Weighted cluster bounds for the ionic Hubbard model on a chain with four-rings and five sites per cell at n = 1

Spin-½ electrons move on an infinite one-dimensional lattice with sites A, B, C, D and E in each cell. Each cell's bonds, with the far end's cell offset in brackets, are of three types:
  α: A–E, E–A(1)
  β: B–D, C–D
  γ: D–E, E–D(1)
Coordination numbers are 2 for A, 1 for B and C, and 4 for D and E.

  H = −Σ_bonds t T_ij + Σ_sites [(U/2) q_i² + ε q_i],

with T_ij = Σ_σ (c†_iσ c_jσ + h.c.) and q_i = n_i − 1. Here t = 1 and U = 3; ε = −1 on A and D; ε = 1 on B, C and E. There is n = 1 electron per site, and e is the ground-state energy per site. How well do clusters of 2 to 8 sites, and stars, bound e from below?

Bounds are rounded outwards (lower ones down, upper ones up), and levels are rounded down unless marked “about”. Unless stated otherwise, gaps and percentages come from the printed numbers.

Single bonds. Sharing each site's terms equally among its bonds writes H − μ Σ q_i, with μ = 1, as a sum of two-site operators h.
  α, 2 per cell (1 = A, 2 = E): h = −T_12 + 0.75 q_1² + 0.375 q_2² − q_1. With N = 0 to 4 electrons the lowest levels are 2.125, 1.0625 − 0.0625√377 ≥ −0.1511, −1.6537, 0.0625 − 0.0625√281 ≥ −0.9852 and 0.125.
  β, 2 per cell (1 = B, 2 = D): h = −T_12 + 1.5 q_1² + 0.375 q_2² − 0.5 q_2. The levels are 2.375, 1.1875 − 0.0625√281 ≥ 0.1398, −1.2944, 0.6875 − 0.3125√17 ≥ −0.6010 and 1.375.
  γ, 2 per cell (1 = D, 2 = E): h = −T_12 + 0.375(q_1² + q_2²) − 0.5 q_1. The levels are 1.25, 0.625 − 0.25√17 ≥ −0.4058, −1.7021, 0.125 − 0.25√17 ≥ −0.9058 and 0.25.
A cell has ⟨Σ q_i⟩ = 0, so e ≥ [2 × (−1.6537) + 2 × (−1.2944) + 2 × (−1.7021)]/5 ≥ −1.8601.

Stars. Give each site its own terms, with μ = 0.2, and half of each of its bonds. Its neighbours then enter through a single orbital 2, with hopping ½√(Σt²).
  A: Σt² = 2 × 1², so h = −√0.5 T_12 + 1.5 q_1² − 1.2 q_1, with lowest level −1.0239 at N = 2.
  B and C: Σt² = 1², so h = −0.5 T_12 + 1.5 q_1² + 0.8 q_1, with lowest level −0.5685 at N = 2.
  D: Σt² = 4 × 1², so h = −T_12 + 1.5 q_1² − 1.2 q_1, with lowest level −1.5510 at N = 2.
  E: Σt² = 4 × 1², so h = −T_12 + 1.5 q_1² + 0.8 q_1, with lowest level −1.4587 at N = 2.
So e ≥ [−1.0239 + 2 × (−0.5685) − 1.5510 − 1.4587]/5 ≥ −1.0342.

Upper bounds come from trial states. Uncorrelated sites, filled at random so as to minimize just the on-site terms, have energy 0. A Hartree–Fock state (local spins up to 0.36, a net spin of 0.10 per site) gives e ≤ −0.7258. Matrix-product states of bond dimension 16, 40 and 100 give e ≤ −0.7690, −0.7880 and −0.7909, the last with Sᶻ = 1/2 per cell. A gap is the distance from a lower bound to −0.7909, relative to the energy 0.7909 gained over the uncorrelated sites.

Anderson's clusters. Averaging a ground state over the lattice's symmetries keeps its energy and gives equivalent terms equal means. The equivalent sites are B ~ C. So if a cluster operator h has the same total coefficient, for each type of term, as one cell of H − μ Σ q_i, then 5e = ⟨h⟩, which is at least the lowest level λ of h over all sectors of particle number and Sᶻ. Each bound has its own best μ, and a cluster's means refer to a mixture of the lowest states of h with the right density. Several clusters (I, II, …) may share h, and then their λ add. In equal sharing, each of them counts once for every symmetric copy that it has per cell. The table gives the lower bound on e when each total is shared equally, and when the shares are optimized. Sites are named by position, so B1 is site B of cell 1.
row | sites | shape | bonds | largest sector | equal weights | optimized | gap | seconds
(a) | A0 D0 E0; B0 C0 D0 | path; path | 1α 1γ; 2β | 9 | −1.2650 | −1.2645 | 60% | <0.1
(b) | B0 D0 E0; E0 A1 E1 | path; path | 1β 1γ; 2α | 9 | −1.2581 | −1.2566 | 59% | <0.1
(c) | A0 B0 D0 E0 | path | 1α 1β 1γ | 36 | −1.2645 | −1.2645 | 60% | <0.1
(d) | E0 A1 B1 D1 E1 | 4-ring, one dangling site | 2α 1β 2γ | 100 | −1.0168 | −1.0168 | 29% | <0.1
(e) | E0 A1 B1 C1 D1 E1 | 4-ring, two dangling sites | 2α 2β 2γ | 400 | −0.8654 | −0.8654 | 9.4% | 0.2
(f) | A0 E0 A1 B1 C1 D1 E1 | 4-ring, three dangling sites | 3α 2β 2γ | 1225 | −0.8998 | −0.8574 | 8.4% | 0.9
(g) | A0 D0 E0 A1 B1 C1 D1 E1 | 4-ring, four dangling sites | 3α 2β 3γ | 4900 | −0.9263 | −0.8506 | 7.5% | 10
With equal weights (c), (f) and (g) each lose to some smaller cluster. Optimized, (f) with 7 sites beats every equal-weight row.

Number the sites as listed, from 1. Row (a) has bonds α 13, γ 23 in I and β 13 23 in II. Its optimized weights, at μ = −0.06, round to
  h on I = −2 T_13 − 2 T_23 + 1.5 q_1² + 0.91 q_2² + 1.5 q_3² − 0.94 q_1 − 0.64 q_2 + 1.06 q_3.
  h on II = −2(T_13 + T_23)/2 + 3(q_1² + q_2²)/2 + 0.59 q_3² + 2.12(q_1 + q_2)/2 − 0.3 q_3.
With 0, 1, 2, … electrons the lowest levels are about 4.43, 0.22, −3.22, −4.408, −4.408, −1.12, 3.39 on I; 1.77, −0.33, −1.915, −1.914, −0.66, 2.17, 5.41 on II. The proved minima give e ≥ [−4.4085 − 1.9146]/5 ≥ −1.2647. A separate certificate, not shown, has less rounded coefficients, and its own minima over all particle numbers give −1.2645.

Row (b) has bonds β 12, γ 23 in I and α 12 23 in II. Its optimized weights, at μ = −0.056, round to
  h on I = −2 T_12 − 2 T_23 + 3 q_1² + 1.5 q_2² + 1.037 q_3² + 2.112 q_1 − 0.944 q_2 + 0.761 q_3.
  h on II = −2(T_12 + T_23)/2 + 1.5 q_2² + 0.463(q_1² + q_3²)/2 − 0.944 q_2 + 0.295(q_1 + q_3)/2.
The levels are about 3.61, −0.89, −4.140, −4.139, −2.47, 1.46, 7.47 on I; 2.61, −0.49, −2.143, −2.143, −1.90, −0.57, 1.31 on II. The proved minima give e ≥ [−4.1401 − 2.1432]/5 ≥ −1.2567. A separate certificate with less rounded coefficients gives −1.2566.

Row (f) has bonds α 12 23 37, β 46 56, γ 26 67. In its certificate, at μ = 0.36, h is the sum over rows of the coefficient times the average of the operators.
operators | equal share | mean at equal shares (uncertified) | optimized coefficient, rounded
T_ij on α bonds, total −2:
  T_12 | 1/3 | 1.55 | −0.16
  T_23 | 1/3 | 0.70 | −0.99
  T_37 | 1/3 | 1.38 | −0.85
T_ij on γ bonds, total −2:
  T_26 | 1/2 | 0.64 | −1.05
  T_67 | 1/2 | 0.76 | −0.95
q_i² on A, total 1.5:
  q_1² | 1/2 | 0.38 | −0.1
  q_3² | 1/2 | 0.37 | 1.6
q_i² on E, total 1.5:
  q_2² | 1/2 | 0.40 | 0.95
  q_7² | 1/2 | 0.41 | 0.55
q_i on A, total −1.36:
  q_1 | 1/2 | 0.29 | 0
  q_3 | 1/2 | 0.23 | −1.36
q_i on E, total 0.64:
  q_2 | 1/2 | −0.23 | 0.44
  q_7 | 1/2 | −0.28 | 0.2
The terms that leave no choice add −2(T_46 + T_56)/2 + 3(q_4² + q_5²)/2 + 1.5 q_6² + 1.28(q_4 + q_5)/2 − 1.36 q_6.
The levels are about 8.30, 4.05, 0.33, −2.06, −3.52, −4.06, −4.293, −4.287, −4.284, −3.78, −3.16, −1.39, 0.54, 3.45, 6.70. The proved minimum gives e ≥ −4.2932/5 ≥ −0.8587. A separate certificate with less rounded coefficients gives −0.8574. Equal weights let ⟨T_12⟩ exceed ⟨T_23⟩ by 0.85, and the optimum brings both to about 1.11.

Reweighting (f) gains 0.0424, or 39% of its gap at equal weights. By the unrounded bounds of separate runs, reweighting only T_ij gives 61% of that gain, only q_i gives 3% and only q_i² gives under 1%. Reweighting all but T_ij gives 5%, all but q_i gives 65% and all but q_i² gives 62%.

The gap 0.0665 of (f) splits among the terms of H by the difference of their uncertified means:
term | coefficient per site | mean in the bound | in the best trial state | part of the gap
T_ij on α bonds | −0.4 | 1.111 | 1.021 | 0.036
T_ij on β bonds | −0.4 | 1.058 | 1.091 | −0.013
T_ij on γ bonds | −0.4 | 0.656 | 0.559 | 0.039
q_i² on A | 0.3 | 0.394 | 0.434 | 0.012
q_i² on B and C | 0.6 | 0.217 | 0.218 | 0.001
q_i² on D | 0.3 | 0.402 | 0.396 | −0.002
q_i² on E | 0.3 | 0.379 | 0.439 | 0.018
q_i on A | −0.2 | 0.287 | 0.342 | −0.011
q_i on B and C | 0.4 | −0.149 | −0.147 | 0.001
q_i on D | −0.2 | 0.238 | 0.244 | −0.001
q_i on E | 0.2 | −0.227 | −0.292 | −0.013

Result: −0.8506 ≤ e ≤ −0.7909, a gap of 7.5%. The lower bound comes from row (g), by a separate certificate that is not shown. The best mean-field energy found, −0.7258, is too high by 0.0651 to 0.1248.